Three-photon Rabi model with a Kerr term: can a converged truncation be trusted?

A doublet (σz = ±1, σ₊ = σ₋† = |↑⟩⟨↓|) couples to an untruncated oscillator a. In units of a's quantum,
H = a†a + 0.5σz + 0.002a†²a² + 0.05(a³ + a†³)(σ₊ + σ₋).
Among the states that H connects to |0,↓⟩ (no quanta), the lowest level seems to settle when a few are kept. Is that plateau the sector's ground energy?

Bounds are rounded outwards (lower ones down, upper ones up). Gaps and percentages come from the printed numbers.

a³σ₊ annihilates |0,↓⟩, and a†³σ₊ and a†³σ₋ alternately generate |0,↓⟩, |3,↑⟩, |6,↓⟩, |9,↑⟩, |12,↓⟩, …. In this chain d(n) = ⟨n|H|n⟩ and β(n) = ⟨n−1|H|n⟩², counting sites from 0.
|6j,↓⟩: d(2j) = 6j − 0.5 + 0.002(6j)(6j−1) = 0.072j² + 5.988j − 0.5, β(2j) = 0.0025(6j)(6j−1)(6j−2).
|6j+3,↑⟩: d(2j+1) = (6j+3) + 0.5 + 0.002(6j+3)(6j+2) = 0.072j² + 6.06j + 3.512, β(2j+1) = 0.0025(6j+3)(6j+2)(6j+1).
Thus d = −0.5, 3.512, 5.56, 9.644, 11.764, 15.92, 18.112, 22.34, … and β = 0, 0.015, 0.3, 1.26, 3.3, 6.825, 12.24, 19.95, ….

Cut after sites 1, 2, 3, 4, 6 and 8, the chain gives the upper bounds −0.50373530, −0.50378185, −0.50378284, −0.50378286, −0.50378286 and −0.50378286.

Further along, a flat wave of alternating sign has about this energy:
n | (d(n) + d(n+1))/2 | β(n+1) | β(n+2) | mean d minus both √β
2 | 7.602 | 1.26 | 3.3 | 4.66
4 | 13.842 | 6.825 | 12.24 | 7.73
10 | 33.426 | 81.84 | 107.1 | 14.0
20 | 68.946 | 595.665 | 686.4 | 18.3
40 | 150.786 | 4539.315 | 4882.5 | 13.5
100 | 482.706 | 68858.265 | 70930.8 | −46.0
200 | 1323.906 | 545416.515 | 553611.3 | −159
400 | 4086.306 | 4341633.015 | 4374222.3 | −88.8

For any weight q > 0, a link can lower the energy by at most qψ(n)² + (β/q)ψ(n−1)², by a completed square. So H ≥ diag R, with R(n) = d(n) − q(n) − β(n+1)/q(n+1) and q(0) = 0. The weights q(2j) = 0.00125(6j)(6j−1) and q(2j+1) = 0.00125(6j+3)(6j+2) give
R(2j) = 0.072j² + 5.988j − 0.5 − 0.00125(6j)(6j−1) − 2(6j+1) = 0.027j² − 6.0045j − 2.5,
R(2j+1) = 0.072j² + 6.06j + 3.512 − 0.00125(6j+3)(6j+2) − 2(6j+4) = 0.027j² − 5.9775j − 4.4955.
So the lowest energy is E ≥ R(222) = −336.3325.

Now keep up to 376 sites exact. Positive Schur pivots on those sites prove each lower bound. With S = d(0) − E ≈ 184:
last site kept | lower (pivots) | upper (chain cut there) | gap/S | time
46 | −337 (tail) | 0 | 1.8 | 8 ms
90 | −337 (tail) | −15 | 1.8 | 10 ms
151 | −337 (tail) | −84 | 1.4 | 20 ms
220 | −337 (tail) | −150 | 1.0 | 30 ms
295 | −302 | −182 | 0.65 | 30 ms
375 | −184.4861557 | −184.4861456 | 5.5e-8 | 40 ms
(tail): set by the least R further out.

So the plateau is misleading: E lies at least 183.98 below −0.50378286. The last trial state peaks on site 276, |828,↓⟩, with ⟨a†a⟩ ≈ 831 and ⟨σz⟩ ≈ −2e-4, where the chain cut after site 8 has ⟨a†a⟩ ≈ 0.00291 and ⟨σz⟩ ≈ −0.998 (uncertified). The first bound is short by 83% of S.